Weighted clusters for the spin-1/2 Heisenberg model on the frustrated bilayer honeycomb lattice, J = (1, 1, 0.5)

Spins 1/2 sit on the infinite frustrated bilayer honeycomb lattice. Its 2D cell has four sites (A1 to A4), and A4(−1,0) is A4 shifted by (−1,0) cells. Each cell's 14 bonds form three symmetry classes:
class 1, J₁ = 1: A1–A4, A1–A4(−1,0), A1–A4(0,−1), A2–A3, A2–A3(1,0), A2–A3(0,1) (in a layer, making separate nets)
class 2, J₂ = 1: A1–A3, A2–A4 (rungs, making dimers)
class 3, J₃ = 0.5: A1–A2, A1–A2(−1,0), A1–A2(0,−1), A3–A4, A3–A4(−1,0), A3–A4(0,−1) (diagonals between the layers, making separate nets)
H = Σ J Sᵢ·Sⱼ counts each bond once, with ħ = 1. Bound the ground-state energy per site, e.

Bounds are rounded outwards (lower ones down, upper ones up), and a tiny safety margin can shift even round values. Unless stated otherwise, gaps and percentages come from the printed numbers.

Let c₁, c₂, c₃ be the means of ⟨S·S⟩ over each class. Then e = 1.5 c₁ + 0.5 c₂ + 0.75 c₃. Adding angular momenta shows 3c₁ ≥ −5/4 on a three-arm star (A1, A4, A4(−1,0), A4(0,−1)), 3c₁ + 3c₃ ≥ −2 on a six-arm star (A1, A2, A4, A2(−1,0), A2(0,−1), A4(−1,0), A4(0,−1)) and c₁ + c₂ + c₃ ≥ −3/4 on a triangle (A1, A2, A3). Multiplying by 0.25, 1/12 and 0.5 and summing gives e ≥ −0.8542.

Any state bounds e from above. These repeat a unit along the given cell vectors, perhaps with commuting or disjoint gates on top, so that interval arithmetic can evaluate them on the infinite lattice.
optimized unit | repeated by | e ≤
four unentangled spins | (1,0) (0,1) | −0.4375 + 10⁻⁶
four spins with 14 commuting gates exp(−iθSᶻSᶻ), one a bond, in local axes | (1,0) (0,1) | −0.5663
one 12-site cluster | (1,1) (1,−2) | −0.5363
one 12-site cluster joined by three 4-site gates | (1,1) (1,−2) | −0.5803

For Anderson's cluster bound, spread one cell's total couplings, 6 for c₁, 2 for c₂ and 3 for c₃, over the matching terms in a cluster, to make an operator W. Averaged over its symmetry copies, ⟨W⟩ = 4e in the ground state, so e ≥ λ/4 for its lowest eigenvalue λ. The weights can be tuned, and other terms added with weights that cancel over equivalent places, since neither changes that average. These are six of 45 clusters tried with tuned weights, each the best trade-off of bound and simplicity in its size range, except II, picked as a weaker contrast:
I, a triangle with two of its nine neighbours: A1, A2, A3, A3(1,0), A3(0,1)
II, A1 with four of its seven neighbours: A1, A3, A4, A4(−1,0), A4(0,−1)
III, a class-2 bond with its six neighbours: A1, A3, A2, A4, A2(−1,0), A2(0,−1), A4(−1,0), A4(0,−1)
IV, a tetrahedron with six of its eight neighbours: A1, A2, A3, A4, A1(1,0), A1(0,1), A3(1,0), A3(0,1), A2(−1,0), A2(0,−1)
V, a triangle with seven of its nine neighbours and three further sites: A1, A2, A3, A4, A2(−1,0), A2(0,−1), A4(−1,0), A4(0,−1), A3(1,0), A3(0,1), A3(−1,0), A3(0,−1), A2(−1,−1)
VI, a triangle with its nine neighbours and four further sites: A1, A2, A3, A4, A2(−1,0), A2(0,−1), A4(−1,0), A4(0,−1), A3(1,0), A3(0,1), A1(1,0), A1(0,1), A3(−1,0), A3(0,−1), A1(−1,0), A1(0,−1)

The table has certified lower bounds on e, with the number of free weights in brackets. The gap is from a row's best bound to the best trial state's energy, relative to that energy's magnitude, 0.5803.
cluster | sites | bonds by class | equal weights | tuned weights | added pair terms | added four-site terms | gap | seconds
I | 5 | 3+1+1 | −0.8983 | −0.7548 (1) | −0.7436 (2) | −0.7434 (3) | 28% | <0.1
II | 5 | 3+1+3 | −0.8126 | none free | none free | none free | 40% | <0.1
III | 8 | 6+4+6 | −0.6574 | −0.6574 (1) | none free | none free | 13% | 0.2
IV | 10 | 8+4+8 | −0.7249 | −0.6559 (10) | −0.6557 (18) | −0.6556 (176) | 13% | 1
V | 13 | 12+4+10 | −0.7070 | −0.6513 (13) | −0.6327 (33) | not run | 9.0% | 5
VI | 16 | 14+8+14 | −0.6919 | −0.6378 (10) | −0.6228 (24) | not run | 7.3% | 28
On VI, tuned weights close 48% of the gap from −0.6919 and added pair terms 13%.

Number the sites of VI from 1 to 16. Each row's terms share its weight evenly.
for | terms | equal weight | mean in a ground state of that W | tuned weight
c₁ | 1–4, 2–3 | 6/7 | −0.291 | 1.77
c₁ | 1–7, 1–8, 3–5, 3–6 | 12/7 | −0.315 | 2.34
c₁ | 2–9, 2–10, 4–11, 4–12 | 12/7 | −0.431 | 1.45
c₁ | 5–13, 6–14, 7–15, 8–16 | 12/7 | −0.600 | 0.44
c₂ | 1–3 | 0.25 | 0.213 | 0.42
c₂ | 2–4 | 0.25 | 0.182 | 0.33
c₂ | 5–7, 6–8 | 0.5 | 0.121 | 0.7
c₂ | 9–11, 10–12 | 0.5 | 0.217 | 0.43
c₂ | 13–15, 14–16 | 0.5 | 0.132 | 0.12
c₃ | 1–2, 3–4 | 3/7 | −0.202 | 0.85
c₃ | 1–5, 1–6, 3–7, 3–8 | 6/7 | −0.185 | 1.18
c₃ | 2–11, 2–12, 4–9, 4–10 | 6/7 | −0.216 | 0.68
c₃ | 5–15, 6–16, 7–13, 8–14 | 6/7 | −0.133 | 0.29
Equal weights let c₁ be −0.600 on 5–13 but −0.291 on the equivalent 1–4. Tuning gives these two terms the weights 0.11 and 0.89, and both means become −0.384 in a mixture of the tuned W's lowest states. For total Sᶻ = 0, 1, 2, 3, 4, W's lowest levels are −2.5512, −2.5512, −2.5512, −2.3841, −2.1237, and no other sector goes below the least of them. With these rounded weights, interval Cholesky factorization proves W ≥ −2.5513, so e ≥ −0.6379. The table's −0.6378 comes from a separate certificate, with the weights tuned to seven decimals.

That optimum still tells apart operators that the lattice makes equivalent. Added terms equalize the sets (a), (b) and (c) in turn, each the best of up to four tried, using eleven of the 14 further free weights.
set | added terms | mean just before its turn | weight
(a) | S·S on 1–11, 1–12, 3–9, 3–10 | 0.218 | −0.233
(a) | S·S on 1–15, 1–16, 3–13, 3–14 | 0.192 | −1.528
(a) | S·S on 2–5, 2–6, 4–7, 4–8 | 0.220 | 0.594
(a) | S·S on 5–6, 7–8 | 0.232 | 0.566
(a) | S·S on 9–10, 11–12 | 0.248 | 0.344
(a) | S·S on 13–14, 15–16 | 0.228 | 0.257
(b) | S·S on 1–9, 1–10, 3–11, 3–12 | 0.191 | 0.016
(b) | S·S on 1–13, 1–14, 3–15, 3–16 | 0.180 | −0.958
(b) | S·S on 2–7, 2–8, 4–5, 4–6 | 0.191 | 0.167
(b) | S·S on 5–8, 6–7 | 0.213 | 0.311
(b) | S·S on 9–12, 10–11 | 0.227 | 0.247
(b) | S·S on 13–16, 14–15 | 0.228 | 0.217
(c) | S·S on 2–13, 2–14, 4–15, 4–16 | −0.204 | 0.021
(c) | S·S on 5–9, 6–10, 7–11, 8–12 | −0.252 | −0.021
The 13 earlier weights are now 1.984, 2.642, 1.352, 0.022, 0.693, 0.537, 0.305, 0.246, 0.219, 1.006, 1.16, 0.829, 0.005. With this rounding, W ≥ −2.4917, so e ≥ −0.6230, a gain of 0.0149. With unrounded weights, the three steps bring 59%, 40% and 1% of the gain. The table's −0.6228 comes from a separate certificate, with all 24 free weights tuned to seven decimals.

The best lower bound is the table's entry for VI with added pair terms, whose certificate isn't printed. So −0.6228 ≤ e ≤ −0.5803, which is 0.1428 to 0.1853 below the unentangled state's −0.4375. Diagonalizing 20 sites with periods (2,−3) (1,1) gives an uncertified −0.6226.
uncertified mean | optimum of cluster VI | best trial state | difference × coefficient in e
c₁ | −0.3746 | −0.3481 | 0.0398
c₂ | 0.1856 | 0.2065 | 0.0105
c₃ | −0.2049 | −0.2153 | −0.0078
The last column adds up to 0.0425, which is cluster VI's gap.

Retuning cluster V, without added terms, at other values of J₂ gives these bounds, beside its uncertified means:
J₂ | e ≥ | c₁ | c₂ | c₃
0.25 | −0.7343 | −0.37 | 0.23 | −0.28
0.5 | −0.7054 | −0.37 | 0.23 | −0.27
0.75 | −0.6775 | −0.38 | 0.22 | −0.26
1.25 | −0.6306 | −0.39 | 0.09 | −0.14
1.5 | −0.6635 | −0.29 | −0.49 | 0.18
2 | −0.8119 | −0.18 | −0.65 | 0.15
Used as a trial state at another J₂, the original ground state has energy e + (0.5 c₂)(J₂ − 1), which can't be below that row's bound. Since e ≤ −0.5803, J₂ = 1.5 gives c₂ ≥ (−0.6635 + 0.5803)/0.25 ≥ −0.333.